Barta bounds for the 1sσ level of ClNa²⁷⁺ at R = 0.3

An electron in ℝ³ has H = −½Δ − 17/r_A − 11/r_B in atomic units, with A and B fixed 0.3 apart. With ξ = (r_A+r_B)/0.3 and η = (r_B−r_A)/0.3, 1sσ is f(ξ)g(η), where f has no node and g has no node. We enclose its energy E without any integral.

Bounds are rounded outwards (lower ones down, upper ones up). Gaps come from the printed bounds.

The atomic ψ = exp(−17r_A) has Hψ/ψ = −289/2 − 11/r_B, which has no floor. With both cusps, exp(−17r_A − 11r_B) has Hψ/ψ = −205 − 187cos θ, where AB subtends θ at the electron, so −392 ≤ E ≤ −18.

For E = −(200/9)p², 2r_Ar_B(H−E) acts on fg as the sum of
X = −(ξ²−1)∂² − 2ξ∂ + p²(ξ²−1) − 8.4ξ and Y = −(1−η²)∂² + 2η∂ + p²(1−η²) − 1.8η.
X's lowest eigenvalue α and Y's lowest β grow with p and cancel at 1sσ, so α + β ≥ 0 at some p proves E ≥ −(200/9)p². By Barta's inequality they lie within the ranges of Xf/f and Yg/g for positive trial functions.

From below, take p = 2.88, t = (ξ−1)/(ξ+1) in [0,1), and f = (ξ+1)^(0.46) e^(−2.88ξ)h(t). Then Xf/f has the term (5.76×1.46 − 8.4)ξ ≥ 0.0096, and the rest is −3.1096 − 0.2116t − [t(1−t)²h″ + (1 − 12.6t + 0.08t²)h′]/h. Put h = exp(∫v dt) with v = 0.02. That makes the rest
−3.1296 + 0.04t − 0.0008t² − 0.0004t³,
which runs from −3.1296 at t = 0 to −3.0908 at 1. Adding the ξ term's 0.0096, α ≥ −3.120.
Put g = exp(∫v dη) with v = 1.62 + 1.57η − 0.72η². Then Yg/g = 8.2944 − 1.8η − 8.2944η² − (1−η²)(4.1944 + 3.6468η + 0.1321η² − 2.2608η³ + 0.5184η⁴) + 2η(1.62 + 1.57η − 0.72η²)
= 4.1 − 2.2068η − 1.0921η² + 4.4676η³ − 0.3863η⁴ − 2.2608η⁵ + 0.5184η⁶,
whose turning and end values are 3.1400 at η = −1, 4.5544 at −0.34, 3.1386 at 0.66, 3.1733 at 0.89 and 3.1400 at 1. So β ≥ 3.138, α + β ≥ 0.018, and E ≥ −(200/9)(2.88)² ≥ −184.4. Here and below, coefficients are shown rounded, but each step and value uses the exact ones.

From above, take p = 2.85, and f = (ξ+1)^(0.47) e^(−2.85ξ)h(t). Then Xf/f has the term (5.7×1.47 − 8.4)ξ ≤ −0.021, and the rest is −3.149 − 0.2209t − [t(1−t)²h″ + (1 − 12.46t + 0.06t²)h′]/h. Put h = exp(∫v dt) with v = 0.02. That makes the rest
−3.169 + 0.0279t − 0.0004t² − 0.0004t³,
which runs from −3.1690 at t = 0 to −3.1419 at 1. Adding the ξ term's −0.021, α ≤ −3.162.
Put g = exp(∫v dη) with v = 2.13 + 0.51η − 0.16η². Then Yg/g = 8.1225 − 1.8η − 8.1225η² − (1−η²)(5.0469 + 1.8526η − 0.4215η² − 0.1632η³ + 0.0256η⁴) + 2η(2.13 + 0.51η − 0.16η²)
= 3.0756 + 0.6074η − 1.6341η² + 1.6958η³ − 0.4471η⁴ − 0.1632η⁵ + 0.0256η⁶,
whose turning and end values are −1.1200 at η = −1, 3.1532 at 0.35, 3.1486 at 0.61, 3.1603 at 0.97 and 3.1600 at 1. So β ≤ 3.161, α + β ≤ −0.001, and E ≤ −(200/9)(2.85)² ≤ −180.5.

At p = 2.88, α's floor −3.120 becomes −3.32 without the coefficient 0.02. At p = 2.88, β's floor 3.138 becomes −0.10 without the coefficient 1.62, 0.00 without the coefficient 1.57 and 1.70 without the coefficient −0.72. Without (ξ+1)^(0.46), Xf/f would fall like −2.64ξ and give no bound.

Tuning p and the polynomials in the two exponents, of the listed degrees in t and η, gives these bounds on E. It starts from a fit to the finite-difference results below. The slack is how far the floors lie under α and β at the true p.
degrees | lower | upper | gap/(−E) | slack under α, β | time
0, 0 | −564 | −106 | 252% | 0.2, 5 | 3 ms
0, 1 | −393 | −178 | 118% | 0.2, 3 | 20 ms
1, 2 | −195 | −181 | 7.7% | 6×10⁻⁵, 0.4 | 70 ms
1, 3 | −183.7 | −181.4 | 1.3% | 6×10⁻⁵, 0.06 | 60 ms
2, 4 | −182.06 | −181.61 | 0.25% | 1×10⁻⁶, 0.01 | 60 ms
3, 6 | −181.90 | −181.71 | 0.10% | <10⁻⁶, 0.004 | 0.1 s
4, 8 | −181.789 | −181.767 | 0.012% | <10⁻⁶, 0.0004 | 0.1 s

Finite differences, uncertified, give E ≈ −181.778 and α = −β ≈ −3.166. At degree 3, the best Yg/g touches its floor at −1.00 (weight 0.02), 0.66 (weight 0.58) and 1.00 (weight 0.40), the weights being the Lagrange multipliers of the search for the highest floor. As a distribution these have ⟨η⟩ = 0.76 and ⟨η²⟩ = 0.67, against the true 0.78 and 0.67.